Ground state of 19 particles with the Yukawa repulsion exp(−r)/r on a hemisphere

19 identical classical particles lie on the part z ≥ 0 of the sphere ρ² + z² = 1 (ρ is the distance from the z axis). Each of the 171 pairs adds v = exp(−r)/r, with r the straight-line distance. Enclose the lowest energy E₀ over all configurations.

Bounds, including the cost of any other n, are rounded outwards (lower ones down, upper ones up). Gaps come from the printed bounds.

The tangent in r² at r = 1.45 gives v ≥ 0.35994 − 0.094256r² (rounded outwards). All points lie in a ball of squared radius 1, so Σ_pairs r² ≤ 361, and E₀ ≥ 27.5. A regular 19-gon at ρ = 1 has the distances 0.329, 0.649, 0.952, 1.228, 1.471, 1.674, 1.832, 1.939, 1.993. Unrounded, they give v = 2.19, 0.804, 0.406, 0.238, 0.156, 0.112, 0.0874, 0.0742, 0.0684, so E₀ ≤ 78.6.

The best of 600 numerical descents (point group C1), with its particles grouped by place on the meridian, and with distances and energies from the unrounded positions:
particles | ρ | z | azimuths φ (°) | nearest r | Σv within
1 | 1×10⁻⁵ | 1 | – | 0.825 | 0
7 | 0.75 to 0.76 | 0.65 to 0.66 | 37 88 140 191 243 294 345 | 0.654 | 8.4668
11 | 1 | 0 | 0 33 65 98 131 164 196 229 262 294 327 | 0.561 | 17.9165
Pairs between rows add 3.6827 (1 with 2), 1.8910 (1 with 3), 20.3677 (2 with 3). The total, verified and rounded up, gives E₀ ≤ 52.3247.

Let K(x, x′) = Σ_m K_m(s, s′) cos m(φ − φ′), s being the place on the meridian. If each K_m is a positive semidefinite form in a few functions of s, then Σ_ij K, with i = j included, is a sum of squares. Subtracting it and sharing the one-body terms among the pairs gives E₀ ≥ 171 min [v − 2K(x, x′) + W(x) + W(x′)] with W = −K(x, x)/18. With functions adapted to the trial configuration above, a semidefinite program picks K at sampled positions, and the minimum is then bounded rigorously on small cells that cover all positions. Its dual, the relaxed optimum, is a pair distribution that no configuration need have. The table gives its (uncertified) particle count and mean z in zones cut midway between the rows above. Gaps are relative to 19a|v′(a)| = 30.0, with a = 0.563 the median nearest distance.
functions for m = 0, 1, … | relaxed optimum | lower bound | gap | seconds
3 2 1 1 | 0.15 at 0.97, 4.64 at 0.8, 14.21 at ≈0 | 41.1 | 37% | 6.8
4 3 2 2 1 1 | 0.41 at 0.99, 5.64 at 0.75, 12.95 at ≈0 | 48.59 | 12% | 8.2
6 4 4 3 3 2 2 1 1 | 1.06 at 0.99, 6.37 at 0.67, 11.57 at ≈0 | 51.893 | 1.4% | 9.7
8 7 6 5 5 4 4 3 3 2 1 1 | 1 at 1, 6.63 at 0.67, 11.37 at ≈0 | 52.2629 | 0.21% | 18
10 9 8 8 7 7 6 6 5 5 4 3 3 2 2 1 1 | 1 at 1, 6.63 at 0.67, 11.37 at ≈0 | 52.2749 | 0.17% | 19

A harmonic costs nothing on a thin ring where its own sum vanishes. On the trial's largest row, the unrounded angles give Σ_ij cos m(φ − φ′) = 5×10⁻⁷, 0, 3×10⁻⁵, 0.002, 0, 0, 0.01, 0.0002, 0, 5×10⁻⁵, 120.97, 7×10⁻⁵, 1×10⁻⁹, 0.0008 for m = 1 to 14. Of the best kernel's gap of 0.0498 (with shares from unrounded values), 53% is the trial's Σ_ij K, led by m = 0 (51%). Passing from sampled positions to whole cells loses 14%, and the rest is pairs above the minimum.

The number n of particles with z > cos(25π/64) ≈ 0.337 is 8 in the trial and 7.63 in the best kernel's relaxed optimum. Once n is fixed, pairs with two, one or no particles there can have separate minima. For n = 8 a new kernel gives 28 × 0.319151 + 88 × 0.3090614 + 55 × 0.2942288 ≥ 52.3162. One more kernel is made for n = 0 to 7 together and one for n = 9 to 19 together (50 s in all), and each n takes the best bound from any kernel, the earlier ones included:
n | E, at least
0 to 5 | 53.3463
6 | 52.9043
7 | 52.4018
8 | 52.3162
9 | 52.7037
10 | 53.2924
11 to 19 | 53.8659
Every ground state thus has n = 8, and any other n costs at least 0.077 more. In all, 52.3162 ≤ E₀ ≤ 52.3247, a gap of 0.028% against the tangent's 83%.